Weighted clusters for the spin-1/2 ring-exchange model on the triangular kagome lattice, J = (1, 0.4), K = 0.1

Spins 1/2 sit on the infinite triangular kagome lattice (a kagome lattice with a small triangle set into each triangle). Its 2D cell has nine sites (A1 to A3, B1 to B6), and B5(0,−1) is B5 shifted by (0,−1) cells. Each cell's 18 bonds form two symmetry classes:
class 1, J₁ = 1: A1–B1, A1–B3, A1–B5(0,−1), A1–B6(0,−1), A2–B1, A2–B2, A2–B4, A2–B5, A3–B2, A3–B3, A3–B4(−1,0), A3–B6(−1,0) (making a connected net)
class 2, J₂ = 0.4: B1–B2, B1–B3, B2–B3, B4–B5, B4–B6, B5–B6 (making triangles)
H = Σ J Sᵢ·Sⱼ + K Σ R counts each bond once, with K = 0.1 and ħ = 1. Each cell has a term R on the rings A1–B1–B2–B3, A1–B5(0,−1)–B4(0,−1)–B6(0,−1), A2–B1–B3–B2, A2–B4–B6–B5, A3–B2–B1–B3 and A3–B4(−1,0)–B5(−1,0)–B6(−1,0). It is the cyclic permutation of the four spins plus its inverse. Bound the ground-state energy per site, e.

Bounds are rounded outwards (lower ones down, upper ones up). Unless stated otherwise, gaps and percentages come from the printed numbers.

Let c₁, c₂ be the means of ⟨S·S⟩ over each class and r that of ⟨R⟩ over the rings. Then e = (4/3)c₁ + (4/15)c₂ + (1/15)r. One bond has S·S = −3/4, 1/4 at total spin 0, 1, with levels −0.75, 0.25 in class 1; −0.3, 0.1 in class 2. R lies between −2 and 2. Term by term, e ≥ −(4/3) × 0.75 − (2/3) × 0.3 − (2/3) × 0.2 > −1.3334.

Any state bounds e from above. These repeat a unit along the given cell vectors, perhaps with commuting or disjoint gates on top, so that interval arithmetic can evaluate them on the infinite lattice.
optimized unit | repeated by | e ≤
nine unentangled spins | (1,0) (0,1) | −0.2666
one 14-site and one 13-site cluster | (1,0) (1,−3) | −0.4224
one 14-site and one 13-site cluster joined by five 4-site gates | (1,0) (1,−3) | −0.4575

For Anderson's cluster bound, spread one cell's total couplings, 12 for c₁, 2.4 for c₂ and 0.6 for r, over the matching terms in a cluster, to make an operator W. Averaged over its symmetry copies, ⟨W⟩ = 9e in the ground state, so e ≥ λ/9 for its lowest eigenvalue λ. The weights can be tuned, and other terms added with weights that cancel over equivalent places, since neither changes that average. These are six of 42 clusters tried with tuned weights, each the best trade-off of bound and simplicity in its size range, except II, picked as a weaker contrast:
I, B1 with two of its four neighbours and three further sites: B1, B2, B3, A3, B4(−1,0), B6(−1,0)
II, a class-2 triangle with its three neighbours: B1, B2, B3, A1, A2, A3
III, A1 with its four neighbours and two further sites: A1, B1, B3, B5(0,−1), B6(0,−1), B2, B4(0,−1)
IV, B1 with its four neighbours and six further sites: B1, B2, B3, A1, A2, B4, B6(0,−1), B5, B5(0,−1), B6, B4(0,−1)
V, B1 with its four neighbours and seven further sites: B1, B2, B3, A3, A1, A2, B4, B6(0,−1), B5, B5(0,−1), B6, B4(0,−1)
VI, A1 with its four neighbours and ten further sites: A1, B1, B3, B5(0,−1), B6(0,−1), B2, B4(0,−1), A2, A3, A2(0,−1), A3(1,−1), B4, B2(0,−1), B4(−1,0), B2(1,−1)

The table has certified lower bounds on e, with the number of free weights in brackets. The gap is from a row's best bound to the best trial state's energy, relative to 0.4742, that state's depth below the infinite-temperature energy 1/60.
cluster | sites | bonds by class | equal weights | tuned weights | added pair terms | added four-site terms | gap | seconds
I | 6 | 4+4 | −0.5274 | −0.4746 (3) | none free | −0.4746 (6) | 3.6% | 0.1
II | 6 | 6+3 | −0.6544 | none free | none free | none free | 42% | <0.1
III | 7 | 4+6 | −0.5298 | −0.4737 (1) | none free | none free | 3.4% | <0.1
IV | 11 | 8+9 | −0.5246 | −0.4696 (8) | −0.4680 (14) | −0.4659 (86) | 1.8% | 13
V | 12 | 10+9 | −0.5501 | −0.4693 (10) | −0.4676 (21) | not run | 2.1% | 2
VI | 15 | 16+6 | −0.5198 | −0.4732 (5) | −0.4707 (12) | not run | 2.8% | 34
On IV, tuned weights close 82% of the gap from −0.5246, added pair terms 2.4% and added four-site terms 3.1%. The 11 sites of IV beat the 15 of VI by 0.0048.

Number the sites of IV from 1 to 11. Each row's terms share its weight evenly.
for | terms | equal weight | mean in a ground state of that W | tuned weight
c₁ | 1–4, 1–5 | 3 | −0.343 | 3.31
c₁ | 2–5, 3–4 | 3 | −0.454 | 3.03
c₁ | 4–7, 5–6 | 3 | −0.315 | 2.83
c₁ | 4–9, 5–8 | 3 | −0.315 | 2.83
c₂ | 1–2, 1–3 | 8/15 | 0.207 | 1.44
c₂ | 2–3 | 4/15 | 0.103 | −0.4
c₂ | 6–8, 7–9 | 8/15 | 0.250 | 1.13
c₂ | 6–10, 7–11 | 8/15 | −0.389 | 0.11
c₂ | 8–10, 9–11 | 8/15 | −0.389 | 0.12
r | 4–1–2–3, 5–1–3–2 | 0.3 | −0.850 | 0.29
r | 4–9–11–7, 5–6–10–8 | 0.3 | −0.128 | 0.31
Equal weights let c₁ be −0.454 on 2–5 but −0.315 on the equivalent 4–7. Tuning gives these two terms the weights 1.5 and 1.4, and both means become −0.359 in a mixture of the tuned W's lowest states. For total Sᶻ = 1/2, 3/2, 5/2, 7/2, 9/2, W's lowest levels are −4.2274, −4.2274, −4.2274, −4.2257, −0.1709, and no other sector goes below the least of them. With these rounded weights, interval Cholesky factorization proves W ≥ −4.2274, so e ≥ −0.4698. The table's −0.4696 comes from a separate certificate, with the weights tuned to seven decimals.

That optimum still tells apart operators that the lattice makes equivalent. Added terms equalize the sets (a), (b) and (c) in turn, each the best of up to four tried, using five of the six further free weights.
set | added terms | mean just before its turn | weight
(a) | S·S on 1–10, 1–11 | 0.166 | 0.4
(a) | S·S on 2–7, 3–6 | 0.188 | −0.176
(a) | S·S on 2–9, 3–8 | 0.188 | −0.176
(a) | S·S on 2–10, 3–11 | 0.219 | −0.048
(b) | S·S on 1–8, 1–9 | 0.210 | −0.618
(b) | S·S on 2–6, 3–7 | 0.225 | 0.618
(c) | S·S on 1–6, 1–7 | 0.209 | −0.618
(c) | S·S on 2–8, 3–9 | 0.231 | 0.618
The eleven earlier weights are now 3.426, 2.967, 2.804, 2.803, 1.153, 0.161, 1.226, −0.07, −0.07, 0.264, 0.336. With this rounding, W ≥ −4.2127, so e ≥ −0.4681, a gain of 0.0017. With unrounded weights, the three steps bring 17%, 24% and 59% of the gain. The table's −0.4680 comes from a separate certificate, with all 14 free weights tuned to seven decimals.

The best lower bound is the table's entry for IV with added four-site terms, whose certificate isn't printed. So −0.4659 ≤ e ≤ −0.4575, which is 0.1909 to 0.1993 below the unentangled state's −0.2666. Diagonalizing 18 sites with periods (1,0) (1,−2) gives an uncertified −0.4651.
uncertified mean | optimum of cluster IV | best trial state | difference × coefficient in e
c₁ | −0.3543 | −0.3517 | 0.0035
c₂ | 0.1887 | 0.1986 | 0.0026
r | −0.6570 | −0.6231 | 0.0023
The last column adds up to 0.0084, which is cluster IV's gap.

Retuning cluster V, without added terms, at other values of K gives these bounds, beside its uncertified means:
K | e ≥ | c₁ | c₂ | r
−0.5 | −0.6002 | −0.22 | −0.25 | 0.73
−0.3 | −0.5038 | −0.22 | −0.25 | 0.72
−0.1 | −0.4112 | −0.25 | −0.19 | 0.47
0.3 | −0.5850 | −0.27 | −0.03 | −1.12
0.5 | −0.7496 | −0.21 | −0.10 | −1.35
0.9 | −1.1365 | −0.14 | −0.15 | −1.52
Used as a trial state at another K, the original ground state has energy e + ((2/3)r)(K − 0.1), which can't be below that row's bound. Since e ≤ −0.4575, K = 0.3 gives r ≥ (−0.5850 + 0.4575)/(2/15) ≥ −0.957 and K = −0.1 gives r ≤ (−0.4112 + 0.4575)/(−2/15) ≤ −0.347.